One electron on the bare nuclei of CH₅FSSi (SMILES FC([SiH3])S)

The 9 nuclei of CH₅FSSi are fixed by this idealized Z-matrix, in bohr and degrees:
F1
C2 F1 2.55
Si3 C2 3.5 F1 110
S4 C2 3.4 F1 108 Si3 120
H5 C2 2.05 F1 108 Si3 −120
H6 Si3 2.8 C2 112 F1 60
H7 Si3 2.8 C2 111 F1 −60
H8 Si3 2.8 C2 112 F1 180
H9 S4 2.55 C2 96 F1 −45
One nonrelativistic electron in ℝ³ has H = −½Δ − Σ Zᵢ/rᵢ in atomic units. We enclose the deepest levels of this ion, CH₅FSSi⁴⁹⁺.

Bounds are rounded outwards (lower ones down, upper ones up). Percentages come from the printed numbers.

Near a nucleus Z, the other 8 attract by Φ + U₁ + U₂ + …, where the multipole Uₗ has the angular mean square (Mₗrˡ)²/(2l+1), so M₁ is the field. Its 1s level should be near e = −Z²/2 − Φ. Distances are shown rounded, but all sums use them unrounded.
F1: Φ = 6/2.55 + 14/4.99 + 16/4.84 + 1/3.73 + 1/5.97 + 1/5.93 + 1/7.37 + 1/4.84 ≈ 9.413, so e ≈ −49.913. The fields, 0.92 from C2, 0.68 from S4, 0.56 from Si3, 0.072 from H5 and 4 more, combine to M₁ = 2.02; M₂ = 0.471 and M₃ = 0.140.
Si3: Φ = 9/4.99 + 6/3.5 + 16/5.65 + 1/4.62 + 3×1/2.8 + 1/6.05 ≈ 7.804, so e ≈ −105.804. The fields, 0.50 from S4, 0.49 from C2, 0.36 from F1, 0.13 from H6 and 4 more, combine to M₁ = 1.17; M₂ = 0.212 and M₃ = 0.076.
S4: Φ = 9/4.84 + 6/3.4 + 14/5.65 + 1/4.55 + 1/6.40 + 1/8.11 + 1/6.45 + 1/2.55 ≈ 7.148, so e ≈ −135.148. The fields, 0.52 from C2, 0.44 from Si3, 0.38 from F1, 0.15 from H9 and 4 more, combine to M₁ = 1.33; M₂ = 0.228 and M₃ = 0.060.

Cutting space into disjoint balls and their exterior, with Neumann conditions, lowers every level. For a nucleus alone in a ball of radius d, the slopes of hydrogen's regular s and p solutions at Zd give floors, in units of Z²: S (d = 0.9) has its first two levels above −0.501×256 and −0.127×256; Si (d = 1) has its first two levels above −0.501×196 and −0.127×196; F (d = 1.1) has its first two levels above −0.501×81 and −0.142×81; C (d = 0.7) has no level under −0.522×36; H (d = 0.6) has no level under −2.557. In S4's ball the others attract by at most Σ Z/(distance − 0.9) ≈ 9/3.94 + 6/2.5 + 14/4.75 + 1/3.65 + 1/5.50 + 1/7.21 + 1/5.55 + 1/1.65, which rounds up to 9.1. The exterior's potential is harmonic, so it is lowest on some ball's surface. For each ball, here are that attraction, the floors under its first two levels, and the floor under the potential on its surface.
ball | others | first | second | surface
F1 | 13.3 | −53.9 | −24.9 | −21.5
C2 | 17.5 | −36.3 | – | −26.1
Si3 | 10.3 | −108.5 | −35.2 | −24.3
S4 | 9.1 | −137.4 | −41.7 | −26.9
H5 (the worst H) | 15.3 | −17.9 | – | −17.0
So at most 3 levels lie under ρ = −41.7, set by S4's second level, and the ground energy is at least −137.4, against −1250 for the united atom. The balls tried give no ρ a full hartree above the 1s levels of C, so those aren't enclosed.

With that count, Temple's lower bound lies about σ²/(−41.7 − e) under the energy of a trial function with variance σ². A plain 1s has σ² ≈ M₁²/Z² + 9M₂²/2Z⁴ + 45M₃²/Z⁶. The factor 1 + Σ Uₗ(1/(lZ²) + r/((l+1)Z)), over l ≤ L, cancels those multipoles and gains about 9M₁²/4Z⁴ + 15M₂²/2Z⁶ + 525M₃²/8Z⁸.
F1: σ² ≈ 2.02²/81 + 0.471²/1458 + 0.140²/11810 ≈ 0.051, and with every remainder bounded it is at most 0.051, costing 0.051/8.21 = 0.0062. Polarizing gains 0.0014 + 3.1×10⁻⁶ + 3.0×10⁻⁸, and leaves σ² ≤ 0.00023, 1.8×10⁻⁵, 1.5×10⁻⁵ for L = 1, 2, 3.
Si3: σ² ≈ 1.17²/196 + 0.212²/8537 + 0.076²/167323 ≈ 0.0070, and with every remainder bounded it is at most 0.0070, costing 0.0070/64.1 = 0.00011. Polarizing gains 8.0×10⁻⁵ + 4.5×10⁻⁸ + 2.6×10⁻¹⁰, and leaves σ² ≤ 6.0×10⁻⁶, 8.5×10⁻⁸, 4.7×10⁻⁸ for L = 1, 2, 3.
S4: σ² ≈ 1.33²/256 + 0.228²/14564 + 0.060²/372827 ≈ 0.0069, and with every remainder bounded it is at most 0.0070, costing 0.0070/93.4 = 7.5×10⁻⁵. Polarizing gains 6.1×10⁻⁵ + 2.3×10⁻⁸ + 5.5×10⁻¹¹, and leaves σ² ≤ 4.0×10⁻⁶, 3.8×10⁻⁸, 2.7×10⁻⁸ for L = 1, 2, 3.

Lehmann's method treats the 3 functions together: if (H−λ)(H−ρ) is negative on the span of m of them, m levels lie between λ and ρ. Terms between sites are bounded by Cauchy–Schwarz. This and Ritz's upper bounds take 0.3 s of interval arithmetic. The table has each level's enclosure without polarization, its widths before rounding as L grows, and the best enclosure.
level | near | L=0 | widths at L=1, 2, 3 | best | width/Φ
1 | S4 | [−135.148494, −135.148418] | 4×10⁻⁸, 4×10⁻¹⁰, 3×10⁻¹⁰ | [−135.148479702, −135.148479701] | 1×10⁻⁸%
2 | Si3 | [−105.80431, −105.80419] | 9×10⁻⁸, 1×10⁻⁹, 6×10⁻¹⁰ | [−105.804277413, −105.804277411] | 3×10⁻⁸%
3 | F1 | [−49.9194, −49.9131] | 3×10⁻⁵, 2×10⁻⁶, 2×10⁻⁶ | [−49.914539, −49.914537] | 2×10⁻⁵%

To more digits F1's e is in [−49.9131264, −49.9131263], so level 3 lies between 0.00141 and 0.00142 below it. The balls' −137.4 was 1.7% too low.